Weighted cluster bounds for the t–J model on the edge-centred cubic lattice at n = 3/4

Spin-½ electrons move on an infinite three-dimensional lattice with sites A, B, C and D in each cell, and the operators c are projected so that no site is doubly occupied. Each cell's bonds, with the far end's cell offset in brackets, are A–B, A–C, A–D, B–A(1,0,0), C–A(0,1,0), D–A(0,0,1). Coordination numbers are 6 for A, and 2 for B, C and D.

  H = Σ_bonds [−t T_ij + J(S_i·S_j − (1/4) n_i n_j)],

with T_ij = Σ_σ (c†_iσ c_jσ + h.c.), n_i = n_i↑ + n_i↓ and S_i the spin at i. Here t = 1 and J = 2. There are n = 3/4 electrons per site, or 3 per cell, and e is the ground-state energy per site. How well do clusters of 2 to 10 sites bound e from below?

Bounds are rounded outwards (lower ones down, upper ones up), and levels are rounded down unless marked “about”; a tiny safety margin can shift even round values. Unless stated otherwise, gaps and percentages come from the printed numbers.

Single bonds. Sharing each site's terms equally among its bonds writes H − μ Σ n_i, with μ = −2.7, as a sum of two-site operators h.
  6 per cell (1 = A, 2 = B): h = −T_12 + 2 S_1·S_2 − 0.5 n_1 n_2 + 0.45 n_1 + 1.35 n_2. With N = 0 to 2 electrons the lowest levels are 0, 0.9 − 0.05√481 ≥ −0.1966 and −0.2.
A cell has ⟨Σ n_i⟩ = 3, so e ≥ [6 × (−0.2) − 2.7 × 3]/4 = −2.3250.

Upper bounds come from trial states. Uncorrelated sites, filled at random, have energy −27/64. A Fermi sea with one fixed spin direction on each site in a doubled cell (a net spin of 0.12 per site, densities that differ by up to 0.87 on equivalent sites) gives e ≤ −1.1478. Separate rods holding 5/6 of the bonds, in matrix-product states of bond dimension 120, give e ≤ −1.2937. Large domains of trial states with densities 1/2 and 1 give e ≤ −1.3019. A gap is the distance from a lower bound to −1.3019, relative to the energy −27/64 + 1.3019 ≈ 0.8800 gained over the uncorrelated sites.

Anderson's clusters. Averaging a ground state over the lattice's symmetries keeps its energy and gives equivalent terms equal means. The equivalent sites are B ~ C ~ D. So if a cluster operator h has the same total coefficient, for each type of term, as one cell of H − μ Σ n_i, then 4e − 3μ = ⟨h⟩, which is at least the lowest level λ of h over all sectors of particle number and Sᶻ. Each bound has its own best μ, and a cluster's means refer to a mixture of the lowest states of h with the right density. The table gives the lower bound on e when each total is shared equally, and when the shares are optimized. Sites are named by position, so B100 is site B of cell (1,0,0).
row | sites | shape | bonds | largest sector | equal weights | optimized | gap | seconds
(a) | A000 B000 C000 | path | 2 | 6 | −2.1062 | −2.1062 | 91% | <0.1
(b) | A000 B000 A100 | path | 2 | 6 | −2.0688 | −2.0688 | 87% | <0.1
(c) | A000 B000 C000 D000 | star | 3 | 12 | −1.8091 | −1.8091 | 58% | <0.1
(d) | A000 B000 C000 A010 | path | 3 | 12 | −1.9948 | −1.9270 | 71% | <0.1
(e) | B010 C100 A110 B110 C110 | star | 4 | 30 | −1.6570 | −1.6570 | 40% | <0.1
(f) | A000 B000 C000 A010 A100 | path | 4 | 30 | −1.9585 | −1.9225 | 71% | 0.1
(g) | B011 C101 D110 A111 B111 C111 | star | 5 | 90 | −1.5637 | −1.5637 | 30% | <0.1
(h) | A000 B000 C000 D000 A001 A010 | tree | 5 | 90 | −1.9123 | −1.7625 | 52% | 0.2
(i) | B011 C101 D110 A111 B111 C111 D111 | star | 6 | 210 | −1.5001 | −1.5001 | 23% | 0.1
(j) | A000 B000 C000 A010 B010 A100 C100 A110 | 8-ring | 8 | 560 | −1.8552 | −1.8552 | 63% | 0.1
(k) | A011 B011 C101 D110 A111 B111 C111 D111 | tree | 7 | 560 | −1.6264 | −1.4889 | 21% | 0.3
(l) | A000 B000 C000 D000 A001 B001 A100 D100 A101 | 8-ring, one dangling site | 9 | 1680 | −1.8312 | −1.7542 | 51% | 1
(m) | A011 B011 C101 D110 A111 B111 C111 D111 A211 | tree | 8 | 1680 | −1.7323 | −1.4854 | 21% | 1
(n) | A001 B001 C001 D010 A011 B011 D011 A101 C101 A111 | 8-ring, two dangling sites | 10 | 4200 | −1.8042 | −1.6292 | 37% | 4
(o) | A011 B011 A101 C101 A110 D110 A111 B111 C111 D111 | tree | 9 | 4200 | −1.8134 | −1.4832 | 21% | 3
With equal weights (f), (h), (j), (k), (l), (m), (n) and (o) each lose to some smaller cluster. Optimized, (k) with 8 sites beats every equal-weight row. At equal size, optimized (k) beats (j), (m) beats (l) and (o) beats (n) despite having fewer bonds.

Number the sites as listed, from 1. Row (d) has bonds 12 13 34. Its optimized weights, at μ = −1.39, round to
  h = −0.79 T_12 − 3.62 T_13 − 1.59 T_34 + 2.87 S_1·S_2 + 5.12 S_1·S_3 + 4.01 S_3·S_4 + 2.02 n_1 n_2 − 4.62 n_1 n_3 − 0.4 n_3 n_4 + 1.04 n_1 + 0.35 n_4 − 1.18 n_2 + 5.35 n_3.
With 0, 1, 2, … electrons the lowest levels are about 0.00, −1.92, −3.542, −3.538, −3.535. The proved minimum gives e ≥ [−3.5420 − 1.39 × 3]/4 = −1.9280. A separate certificate, not shown, has less rounded coefficients, and its own minimum over all particle numbers gives −1.9270.

Row (f) has bonds 12 13 25 34. Its optimized weights, at μ = −1.63, round to
  h = −4.56(T_12 + T_13)/2 − 1.44(T_25 + T_34)/2 + 7.82(S_1·S_2 + S_1·S_3)/2 + 4.18(S_2·S_5 + S_3·S_4)/2 − 3.62(n_1 n_2 + n_1 n_3)/2 + 0.62(n_2 n_5 + n_3 n_4)/2 + 1.69 n_1 − 0.06(n_4 + n_5)/2 + 4.89(n_2 + n_3)/2.
The levels are about 0.00, −1.36, −2.58, −2.802, −2.800, −2.09. The proved minimum gives e ≥ [−2.8017 − 1.63 × 3]/4 ≥ −1.9230. A separate certificate with less rounded coefficients gives −1.9225.

Row (h) has bonds 12 13 14 36 45. Its optimized weights, at μ = −1.09, round to
  h = −1.19 T_12 − 4.02(T_13 + T_14)/2 − 0.79(T_36 + T_45)/2 + 2.79 S_1·S_2 + 7.36(S_1·S_3 + S_1·S_4)/2 + 1.85(S_3·S_6 + S_4·S_5)/2 + 0.1 n_1 n_2 − 2.49(n_1 n_3 + n_1 n_4)/2 − 0.61(n_3 n_6 + n_4 n_5)/2 + 0.61 n_1 + 0.48(n_5 + n_6)/2 − 0.13 n_2 + 3.4(n_3 + n_4)/2.
The levels are about 0.00, −2.19, −3.770, −3.777, −3.778, −3.781, −3.782. The proved minimum gives e ≥ [−3.7823 − 1.09 × 3]/4 ≥ −1.7631. A separate certificate with less rounded coefficients gives −1.7625.

Row (m) has bonds 12 25 35 45 56 57 58 69. In its certificate, at μ = −1.07, h is the sum over rows of the coefficient times the average of the operators.
operators | equal share | mean at equal shares (uncertified) | optimized coefficient, rounded
T_ij, total −6:
  T_12, T_69 | 1/4 | 0.004 | −1.1
  T_25, T_56 | 1/4 | 0.06 | −2.48
  T_35, T_45, T_57, T_58 | 1/2 | 0.33 | −2.42
S_i·S_j, total 12:
  S_1·S_2, S_6·S_9 | 1/4 | −0.71 | 0.28
  S_2·S_5, S_5·S_6 | 1/4 | −0.15 | 4.07
  S_3·S_5, S_4·S_5, S_5·S_7, S_5·S_8 | 1/2 | −0.20 | 7.65
n_i n_j, total −3:
  n_1 n_2, n_6 n_9 | 1/4 | 0.99 | −2.49
  n_2 n_5, n_5 n_6 | 1/4 | 0.85 | −2.32
  n_3 n_5, n_4 n_5, n_5 n_7, n_5 n_8 | 1/2 | 0.45 | 1.81
n_i on A, total 1.07:
  n_1, n_9 | 2/3 | 1.00 | 0.75
  n_5 | 1/3 | 0.85 | 0.32
n_i on B, C and D, total 3.21:
  n_2, n_6 | 1/3 | 0.99 | 4.12
  n_3, n_4, n_7, n_8 | 2/3 | 0.53 | −0.91
The levels are about 0.00, −1.61, −2.727, −2.734, −2.735, −2.706, −2.713, −2.732, −2.66, −2.730. The proved minimum gives e ≥ [−2.7346 − 1.07 × 3]/4 ≥ −1.4862. A separate certificate with less rounded coefficients gives −1.4854. Equal weights let ⟨S_2·S_5⟩ exceed ⟨S_1·S_2⟩ by 0.56, and the optimum brings both to about −0.23.

Reweighting (m) gains 0.2469, or 57% of its gap at equal weights. By the unrounded bounds of separate runs, reweighting only S_i·S_j gives 60% of that gain, only n_i gives 50%, only n_i n_j gives 44% and only T_ij gives 31%. Reweighting all but S_i·S_j gives 59%, all but n_i gives 98%, all but n_i n_j gives 98% and all but T_ij gives 99%.

The gap 0.1835 of (m) splits among the terms of H by the difference of their uncertified means:
term | coefficient per site | mean in the bound | in the best trial state | part of the gap
T_ij | −1.5 | 0.1913 | 0.1578 | 0.050
S_i·S_j | 3 | −0.2347 | −0.1932 | 0.125
n_i n_j | −0.75 | 0.6591 | 0.6475 | 0.009

Result: −1.4832 ≤ e ≤ −1.3019, a gap of 21%. The lower bound comes from row (o), by a separate certificate that is not shown. The best single-domain mean-field energy found, −1.1478, is too high by 0.1541 to 0.3354.